Delsarte–Yudin and Cohn–Woo three-point bounds for 15 particles on the sphere S¹¹ with the Riesz repulsion 1/r^(3/2)

N = 15 classical particles lie on the unit sphere in ℝ¹², and r is the chord between two. The energy E sums 1/r^(3/2) over all 105 pairs, and E₀ is its minimum.

Bounds are rounded outwards (lower ones down, upper ones up). The percentages that pairs and triples leave or close come from the printed bounds, and shares of the slack are rounded so that they add up.

With t = x·y = 1 − r²/2, a pair has f(t) = 1/(2 − 2t)^(3/4). The zonal polynomials of S¹¹ are P₁ = t, P₂ = (12t² − 1)/11, P₃ = (14t³ − 3t)/11, P₄ = (224t⁴ − 84t² + 3)/143, … By the addition theorem, each structure factor S_k = 1 + (2/15) Σ_pairs P_k(t) is a sum of squares. For h = Σ c_k P_k,
E = 112.5 c₀ − 7.5 h(1) + Σ_pairs (f − h) + 7.5 Σ_(k≥1) c_k S_k,
so E₀ ≥ 112.5 c₀ − 7.5 h(1) if h ≤ f and c₁, c₂, … ≥ 0.

Where should h touch f? The uniform moments are ⟨t^j⟩ = 0, 1/12, 0, … If S₁ to S_m vanished, a particle's 14 partners would have Σ t^j = 15⟨t^j⟩ − 1 = −1, 1/4, −1, … up to j = m. Rule m, the Gauss or Radau quadrature for these sums, puts w partners at each root t of a polynomial. As f's derivatives are nonnegative, its Hermite interpolant there is an h ≤ f. Each has c_k ≥ 0, and proves E₀ ≥ 7.5 Σ w f. The last column is the rule's own 1 + Σ w P_(m+1)(t), which no real configuration can make negative. All entries are calculated from the unrounded t and w.
m | polynomial | t (w) | f(t) | lower bound | S_(m+1)
1 | 14t + 1 | −1/14 (14) | 0.5646 | 59.284 | −0.19
2 | (t + 1)(52t + 3) | −1 (0.2), −0.058 (13.8) | 0.3536, 0.5701 | 59.529 | 1.0
At m = 3, 8t² + 44t + 3 has a root outside (−1, 1). Rule 2 has S₄ = 1.5, S₅ = 0.72, S₆ = 1.1, S₇ = 0.83, S₈ = 1.2, and nothing negative up to k = 14, so by duality those degrees add nothing.

For an explicit h of degree 2, round the nodes to −1, −0.05, −0.05 (doubled where h is tangent). Calculated unrounded and shown to 5 decimals, f's divided differences are
order 0: 0.35355, 0.57324, 0.57324
order 1: 0.23125, 0.40946
order 2: 0.18759
h = 0.35355 + 0.23125(t + 1) + 0.18759(t + 1)(t + 0.05)
= 0.59418 + 0.42822t + 0.18759t²
= 0.60981 + 0.42822 P₁ + 0.17196 P₂.
Here f − h = (t + 1)(t + 0.05)² f⁽³⁾(ξ)/6 ≥ 0, h(1) = 1.21 and E₀ ≥ 59.52.

Could real particles follow rule 2? Call its shells A, B. The polynomials ℓ_a = Σ ℓ_ak P_k that are 1 on shell a and 0 on the others are −0.0612 − 1.0612 P₁, 1.0612 + 1.0612 P₁. Sums of their products would be uniform averages, so a pair in shell c, at t, would carry 15 Σ ℓ_ak ℓ_bk P_k(t)/n_k − ℓ_a(1)δ_bc − ℓ_b(1)δ_ac triangles with the other sides a and b, where n_k = 1, 12 counts harmonics. The table uses the unrounded t and ℓ.
ab on c | Gram determinant | count
AA on A | −4 | 0.893
AB on A | −1.119 | −1.689
BB on A | −0.013 | 15.485
AA on B | −1.119 | −0.025
AB on B | −0.013 | 0.229
BB on B | 0.99 | 12.567
The count is negative for AB on A and AA on B. The count is positive, although a negative determinant forbids the triangle, for AA on A, BB on A and AB on B.

For three distinct particles x, y, z let u = x·y, v = x·z, p = y·z − uv and q = (1 − u²)(1 − v²). The zonal polynomials of the azimuths about x become Q₀ = 1, Q₁ = p, Q₂ = (11p² − q)/10, Q₃ = (13p³ − 3pq)/10, Q₄ = (65p⁴ − 26p²q + q²)/40, Q₅ = (17p⁵ − 10p³q + pq²)/8, … Averaged over triples, M_k[i, j] = 13⟨u^i v^j Q_k⟩ + ⟨u^(i+j) (1 − u²)^k⟩ is positive semidefinite, by the same addition theorem, and the Gram determinant requires q ≥ p². A semidefinite program adds this up to total degree D, and interval arithmetic verifies its bound.
D | moments | nearest shells t (w) with w > 0.06, uncertified | lower bound | seconds
4 | 10 | −1 (0.2), −0.09 (6.4), −0.03 (7.4) | 59.557 | 0.09
6 | 22 | −0.85 (0.3), −0.07 (10.6), 0.0003 (3.1) | 59.5859 | 0.3
8 | 40 | −1 (0.1), −0.93 (0.1), −0.18 (3.3), −0.02 (10.5) | 59.6254 | 0.5
10 | 66 | −1 (0.2), −0.13 (6.3), 0 (7.6) | 59.6264 | 1.5
12 | 101 | −1 (0.2), −0.13 (6.3), 0 (7.6) | no gain | 3.6
14 | 146 | −1 (0.2), −0.13 (6.3), 0 (7.6) | no gain | 2.3

The best of 1000 numerical descents has, numerically, the same distances around every particle. Its pairs lie at t = −1/4 (×30), 0 (×75), where f = 0.5030, 0.5946. Its verified energy gives 59.6264 ≤ E₀ ≤ 59.6845. Random positions average 66.779, so the correlation energy (the amount that the upper bound saves) is 7.095. Pairs alone leave 2.2% of the correlation energy. Triples close 18.0% of that at D = 4, 36.6% at D = 6, 62.0% at D = 8, 62.6% at D = 10, 62.6% at D = 12 and 62.6% at D = 14, leaving 0.82%.

At D = 8 the gain over pairs (uncertified) falls to 22% without M₁ and 13% without M₂. It stays above 95% without any one of q ≥ p², M₀, M₃ and M₄. At D = 12, S₁ to S₄ are 0, 0.023, 1.1, 1.4 in the relaxed optimum (where 0 means under 10⁻⁴) and 0, 0, 1.2, 1.2 in the trial. On the trial, the certificate's slack comes from M₂ (75%), pairs off the contacts (17%) and smaller terms (8%). No pair's slack can exceed the gap, so interval bounds on it show that a ground state has every r ≥ 0.68.